Temple and Lehmann bounds for a charge with two screening lengths in the s wave

In the continuum in three dimensions, H = −½∇² + V(r) in atomic units, with V(r) = −(12e^(−r) + 2e^(−10r))/r. Bound the lowest level E with ℓ = 0, using N-term polynomials in r times r e^(−12.5r) or in r² times r e^(−50r²) as reduced radial functions. Errors are relative to the binding energy.

Bounds are rounded outwards (lower ones down, upper ones up), and Temple's parameter ρ is rounded down. Errors and the gap come from the printed numbers.

Temple's bound, E ≥ ⟨H⟩ − σ²/(ρ − ⟨H⟩) with σ² = ⟨H²⟩ − ⟨H⟩², follows from (H − E)(H − ρ) ≥ 0. It needs a ρ above ⟨H⟩ and no higher than the rest of this sector's spectrum. Interval arithmetic shows V ≥ −14/r. That Coulomb potential, a constant plus ½[−b/r] with b = 28, adds ½[−b²/(2n + 2)²] to that constant for n nodes. It therefore has its second level at ½[−(28/4)²] ≈ −24.50, so take ρ = −24.5. For reference, node counting gives −73.9060795 < E < −73.9060793. The tables give the N-term Ritz upper bound, that state's variance and Temple bound, and Lehmann's lower bound. Brackets give errors from the middle of the node count's interval.

For u = r e^(−12.5r), Hu/u = 12.5/r − 78.125 − 12e^(−r)/r − 2e^(−10r)/r. ⟨1/r⟩ = 25/2 = 12.5, ⟨e^(−r)/r⟩ = 15625/1352 ≈ 11.55695 and ⟨e^(−10r)/r⟩ = 625/98 ≈ 6.377551, so ⟨H⟩ ≈ −73.3135. The square is 156.25/r² − 1953.125/r + 6103.515625 − 300e^(−r)/r² + 1875e^(−r)/r + 144e^(−2r)/r² − 50e^(−10r)/r² + 312.5e^(−10r)/r + 48e^(−11r)/r² + 4e^(−20r)/r², so ⟨H²⟩ ≈ 48828.1 − 24414.1 + 6103.5 − 90144.2 + 21669.3 + 41666.7 − 11160.7 + 1993.0 + 10416.7 + 694.4 ≈ 5652.7 and σ² ≈ 277.8. Temple subtracts 277.8/48.81 ≈ 5.691.
With u normalized and ru added, the matrices of 1, H and H² are S ≈ [[1, 0.12], [0.12, 0.0192]], H ≈ [[−73.3135, −8.27182], [−8.27182, −0.793392]] and G ≈ [[5652.68, 781.296], [781.296, 183.389]]. From the unrounded entries, Ritz's equation is λ² + 44.95317λ − 2136.796 ≈ 0. Lehmann's bound, the best Temple bound in the span, is the root below ρ of det(G − ρH − λ(H − ρS)), here λ² − 243.1119λ − 23492.15 ≈ 0.
N | Ritz | its σ² | its Temple bound | Lehmann
1 | −73.31 (0.81%) | 278 | −79.1 (7.0%) | −79.1 (7.0%)
2 | −73.876 (0.041%) | 32.7 | −74.54 (0.86%) | −74.07 (0.22%)
3 | −73.9040 (0.0028%) | 3.73 | −73.980 (0.10%) | −73.921 (0.020%)
4 | −73.90589 (0.00026%) | 0.466 | −73.9154 (0.013%) | −73.9076 (0.0021%)
6 | −73.9060773 (2.8×10⁻⁶%) | 0.00816 | −73.90625 (0.00023%) | −73.906100 (0.000028%)
At N = 6 (0.1 s), the Ritz state's innermost 1% of probability carries 88% of σ², and its outermost 1% carries 1%. The node count's ρ = −9.8 would take Lehmann's bound to −73.9060876 (0.000011%).

For u = r e^(−50r²), Hu/u = 150 − 5000r² − 12e^(−r)/r − 2e^(−10r)/r. ⟨r²⟩ = 3/200 = 0.015, ⟨e^(−r)/r⟩ ≈ 10.3378 and ⟨e^(−10r)/r⟩ ≈ 5.12689, so ⟨H⟩ ≈ −59.3074. The square is 22500 − 1500000r² + 25000000r⁴ − 3600e^(−r)/r + 120000r e^(−r) + 144e^(−2r)/r² − 600e^(−10r)/r + 20000r e^(−10r) + 48e^(−11r)/r² + 4e^(−20r)/r², so ⟨H²⟩ ≈ 22500.00 − 22500.00 + 9375.00 − 37216.09 + 11868.78 + 25817.96 − 3076.13 + 666.03 + 5672.90 + 342.07 ≈ 13450.52 and σ² ≈ 9933.2. Temple subtracts 9933.2/34.807 ≈ 285.4.
Adding r²u gives S ≈ [[1, 0.015], [0.015, 0.000375]], H ≈ [[−59.3074, −0.878481], [−0.878481, −0.00329692]] and G ≈ [[13450.5, 100.302], [100.302, 2.97863]]. From the unrounded entries, Ritz's equation is λ² − 5.44833λ − 3841.32 ≈ 0. Lehmann's is λ² + 107.940λ − 61271.2 ≈ 0.
N | Ritz | its σ² | its Temple bound | Lehmann
1 | −59.3 (20%) | 9930 | −345 (367%) | −345 (367%)
2 | −59.3 (20%) | 10050 | −349 (372%) | −308 (317%)
3 | −67.1 (9.2%) | 9780 | −297 (302%) | −224 (203%)
4 | −67.5 (8.7%) | 10280 | −307 (315%) | −218 (195%)
6 | −69.9 (5.4%) | 10420 | −300 (306%) | −193 (161%)
8 | −71.0 (3.9%) | 10360 | −294 (298%) | −182 (146%)
At N = 8 (2.1 s), the Ritz state's innermost 1% of probability carries 81% of σ², and its outermost 1% carries 1%.

With ρ = −24.5, the tables give at best −73.906100 ≤ E ≤ −73.9060773, a gap of 0.000031%.